Lowest level of a polyomino of 17 squares with hard, free and attractive walls

· · A B · ·
· C D E · ·
· F G H I J
· K L M N ·
O P · Q · ·

In the union of these 17 unit squares, a particle has the energy ∫|∇ψ|² + ∮αψ², so that ∂ψ/∂n + αψ = 0 on the boundary. Here α = −1.5 along the bottom of OP, the top of C and the right of Q; α = 0 (free, or Neumann) along the bottom of L, the bottom of Q and the right of N; and α = ∞ (hard, ψ = 0) on every other wall. Bound the lowest eigenvalue λ, in the continuum, and decide its sign. Also bound s = ∫ψ² over the walls with α = −1.5, for the normalized ground state.

Bounds are rounded outwards (lower ones down, upper ones up). Gaps and the bounds on s come from the printed numbers.

Along a straight run of squares, the energy per unit probability is at least the lowest level of an interval with the same length and end coefficients.

direction | runs | length | α at the ends | level ≥
along x | AB, OP | 2 | ∞, ∞ | 2.467
along x | CDE | 3 | ∞, ∞ | 1.096
along x | FGHIJ | 5 | ∞, ∞ | 0.394
along x | KLMN | 4 | 0, ∞ | 0.154
along x | Q | 1 | −1.5, ∞ | −1.659
along y | ADGL | 4 | 0, ∞ | 0.154
along y | BEHMQ | 5 | 0, ∞ | 0.098
along y | CFKP | 4 | −1.5, −1.5 | −2.272
along y | IN | 2 | ∞, ∞ | 2.467
along y | J | 1 | ∞, ∞ | 9.869
along y | O | 1 | −1.5, ∞ | −1.659

No square's two runs are cheaper than K's, so slicing gives λ ≥ −2.118.

From above, try a piecewise bilinear ψ with these corner values:

 ·  ·  0  0  0  ·  ·
 ·  0  0  0  0  ·  ·
 ·  0  0  0  0  0  0
 ·  0  0  0  0  0  0
 0  0  0  0  0  0  ·
 0 10  0  0  0  ·  ·

Summed over A to Q, ∫|∇ψ|² = (0 + 0 + 0 + 0 + 0 + 0 + 0 + 0 + 0 + 0 + 0 + 0 + 0 + 0 + 400 + 400 + 0)/6 = 400/3 and ∫ψ² = (0 + 0 + 0 + 0 + 0 + 0 + 0 + 0 + 0 + 0 + 0 + 0 + 0 + 0 + 400 + 400 + 0)/36 = 200/9. The integral of ψ² is 200/3 where α = −1.5. So λ ≤ 3/2 ≤ 1.500.

Hersch's method gives each shared edge its own number p, and adds p∫ψ² over that edge to the energy on one side and −p∫ψ² on the other, which changes nothing in total. Each square then separates into intervals with these Robin coefficients at their ends (α at walls), and λ is at least the lowest square's level. The table gives each interval's two coefficients and its ground state, with rounded constants and coordinates measured within the square, and adds up the exact levels, each rounded down.

square | x ends: ground state | y ends: ground state | level ≥
A | (∞, 0.8): sin(1.96x) | (−2.1, ∞): sinh(2.03(1−y)) | 3.836 − 4.116 = −0.280
B | (−0.8, ∞): sin(0.759(1−x)) | (−1.3, ∞): sinh(0.978(1−y)) | 0.576 − 0.956 = −0.380
C | (∞, 0.1): sin(1.63x) | (−0.9, −1.5): cosh(1.78y − 0.56) | 2.663 − 3.177 = −0.514
D | (−0.1, −0.1): cosh(0.451x − 0.23) | (−0.8, 2.1): sinh(0.516(1−y) + 0.25) | −0.204 − 0.267 = −0.471
E | (0.1, ∞): sin(1.63(1−x)) | (−1.7, 1.3): cosh(1.72(1−y) + 0.99) | 2.663 − 2.942 = −0.279
F | (∞, −1.1): sinh(0.553x) | (−0.5, 0.9): sinh(0.210(1−y) + 0.24) | −0.307 − 0.045 = −0.352
G | (1.1, 0): cos(0.890(1−x)) | (−1.1, 0.8): cosh(1.14(1−y) + 0.87) | 0.792 − 1.300 = −0.508
H | (0, 0.3): cos(0.522x) | (−1, 1.7): sinh(0.905(1−y) + 0.59) | 0.272 − 0.819 = −0.547
I | (−0.3, 3.2): sin(0.977(1−x) + 0.30) | (−1.4, ∞): sinh(1.14(1−y)) | 0.953 − 1.301 = −0.348
J | (−3.2, ∞): sinh(3.19(1−x)) | (∞, ∞): sin(πy) | −10.171 + 9.869 = −0.302
K | (∞, −1.6): sinh(1.43x) | (1.6, 0.5): cos(1.27y − 0.90) | −2.031 + 1.620 = −0.411
L | (1.6, −1.2): sinh(1.16x + 0.92) | (0, 1.1): cos(0.890y) | −1.354 + 0.792 = −0.562
M | (1.2, 2.2): cos(1.59x − 0.65) | (−1.7, 1): cosh(1.73(1−y) + 0.66) | 2.531 − 2.989 = −0.458
N | (−2.2, 0): cosh(2.25(1−x)) | (∞, 1.4): sin(2.15y) | −5.061 + 4.615 = −0.446
O | (∞, −0.6): sin(1.05x) | (−1.5, ∞): sinh(1.29(1−y)) | 1.108 − 1.659 = −0.551
P | (0.6, ∞): sin(1.88(1−x)) | (−1.5, −1.6): cosh(2.02y − 0.95) | 3.533 − 4.100 = −0.567
Q | (∞, −1.5): sinh(1.29x) | (0, 1.7): cos(1.03y) | −1.659 + 1.055 = −0.604

Hence λ ≥ −0.604, set by Q. Subdividing tightens this. Each row below uses the optimal p on its grid for the lower bound, and Rayleigh–Ritz with piecewise biquadratic functions for the upper one. The best trial state's kinetic energy is 5.01. Graded parts grow as 1:3:5:… from both ends.

parts per side | numbers p | functions | lower | upper | gap/kinetic energy | time
1 | 22 | 54 | −0.586 | 0.368 | 19% | 10 ms
2 equal | 112 | 248 | −0.394 | 0.204 | 12% | 30 ms
4 graded | 496 | 1044 | −0.200 | 0.073 | 5.4% | 70 ms
8 graded | 2080 | 4268 | −0.0970 | 0.0218 | 2.4% | 0.2 s
16 graded | 8512 | 17244 | −0.0484 | 0.0018 | 1.0% | 1.1 s

The sign of λ stays undecided.

If α = −1.5 is changed to β, the old ground state shows that the new level is at most 0.0018 + (β + 1.5)s.

β | lower | upper | hence
−2.25 | −3.044 | −2.977 | s ≤ 4.07
−1.65 | −0.583 | −0.512 | s ≤ 3.90
−1.35 | 0.411 | 0.487 | s ≥ 2.72
−0.75 | 1.327 | 1.371 | s ≥ 1.76

The best biquadratic trial state has s = 3.34, with 100.0% along the right of Q, <0.1% along the bottom of OP and <0.1% along the top of C.